A trapped atom with Weyl spin–orbit coupling

A spin-½ particle in three continuum dimensions has H = ½p² + ½r² + 0.75σ·p − 0.2σ·L, with Pauli matrices σ and ħ = m = 1. Enclose E, the lowest level of total angular momentum J = 3/2.

Bounds, including intermediate ones, are rounded outwards (lower ones down, upper ones up). Relative gaps and percentages come from the printed numbers.

The oscillator states (n, ℓ) in this sector have ℓ = 1 or 2, and energy 2n + ℓ + 3/2. On them σ·L = 1 and −3. The term in σ·p joins (n, 1) to (n, 2), with the squared element 0.5625(n + 5/2), and (n, 2) to (n + 1, 1), with 0.5625(n + 1). The sector is a chain with energies aᵢ and bonds bᵢ from i to i + 1:
i | n, ℓ | aᵢ | bᵢ²
0 | 0, 1 | 2.3 | 45/32
1 | 0, 2 | 4.1 | 0.5625
2 | 1, 1 | 4.3 | 63/32
3 | 1, 2 | 6.1 | 1.125
4 | 2, 1 | 6.3 | 81/32
5 | 2, 2 | 8.1 | 1.6875
6 | 3, 1 | 8.3 | 99/32
7 | 3, 2 | 10.1 | 2.25

Cutting the chain gives upper bounds. For lower bounds, Cauchy–Schwarz trades each bond b of the tail for shifts −w and −b²/w of its two sites. If the tail then stays above ε, there are at most as many levels below ε as negative pivots dᵢ = aᵢ − ε − bᵢ²/dᵢ₊₁.

Keep 3 sites, with w alternating between 0.48 and 0.29 from b₂ on. Site 3 becomes 6.1 − 0.29 − (63/32)/0.48 ≥ 1.708, and site 4 becomes 6.3 − 0.48 − 1.125/0.29 ≥ 1.940. Every two sites these rise by 0.83 and 0.060. At ε = 1.656:
  d₂ = 2.644 − 0.48 ≈ 2.164
  d₁ = 2.444 − 0.5625/2.164 ≈ 2.18406
  d₀ = 0.644 − (45/32)/2.18406 ≈ 0.00013
With no negative pivots, E ≥ 1.656. The plain cut at ε = 1.667 has
  d₂ = 2.633
  d₁ = 2.433 − 0.5625/2.633 ≈ 2.21937
  d₀ = 0.633 − (45/32)/2.21937 ≈ −0.00063
With one negative pivot, E ≤ 1.667.

Keep 6 sites, with w alternating between 0.29 and 0.38 from b₅ on. Site 6 becomes 8.3 − 0.38 − 1.6875/0.29 ≥ 2.1010344, and site 7 becomes 10.1 − 0.29 − (99/32)/0.38 ≥ 1.6685526. Every two sites these rise by 0.060 and 0.52. At ε = 1.6563314:
  d₅ = 6.4436686 − 0.29 ≈ 6.15367
  d₄ = 4.6436686 − (81/32)/6.15367 ≈ 4.232329
  d₃ = 4.4436686 − 1.125/4.232329 ≈ 4.1778575
  d₂ = 2.6436686 − (63/32)/4.1778575 ≈ 2.17243424
  d₁ = 2.4436686 − 0.5625/2.17243424 ≈ 2.184742466
  d₀ = 0.6436686 − (45/32)/2.184742466 ≈ 0.000000057
With no negative pivots, E ≥ 1.6563314. The plain cut at ε = 1.6563349 has
  d₅ = 6.4436651
  d₄ = 4.6436651 − (81/32)/6.4436651 ≈ 4.25083742
  d₃ = 4.4436651 − 1.125/4.25083742 ≈ 4.179011365
  d₂ = 2.6436651 − (63/32)/4.179011365 ≈ 2.172560854
  d₁ = 2.4436651 − 0.5625/2.172560854 ≈ 2.184754055
  d₀ = 0.6436651 − (45/32)/2.184754055 ≈ −0.000000029
With one negative pivot, E ≤ 1.6563349.

In exact arithmetic, with gaps relative to the oscillator energy 1:
sites | first w | lower | upper | relative gap | seconds
1 | 0.65 | 1.64 | 2.31 | 0.67 | 0.03
2 | 0.29 | 1.649 | 1.712 | 0.063 | 0.03
3 | 0.48 | 1.656 | 1.667 | 0.011 | 0.03
4 | 0.29 | 1.65625 | 1.65707 | 8.2e-4 | 0.04
5 | 0.42 | 1.656329 | 1.656401 | 7.2e-5 | 0.04
6 | 0.29 | 1.6563314 | 1.6563349 | 3.5e-6 | 0.04
8 | 0.29 | 1.6563316985 | 1.6563317056 | 7.1e-9 | 0.04

The eigenstate's weights on sites 0 to 5 are about 0.7496, 0.2208, 0.0263, 0.0030, 1.9e-4 and 1.2e-5 (uncertified). Second-order perturbation theory from site 0 gives 2.3 − (45/32)/1.8 ≈ 1.519, which is below the best lower bound by 14% of 1.

The lowest level at four values of J:
J | without σ·p | lower | upper
1/2 | 1.5 | 0.98787 | 0.98788
3/2 | 2.3 | 1.65633 | 1.65634
5/2 | 3.1 | 2.36498 | 2.36499
7/2 | 3.9 | 3.09605 | 3.09606
Of these, J = 1/2 is the lowest.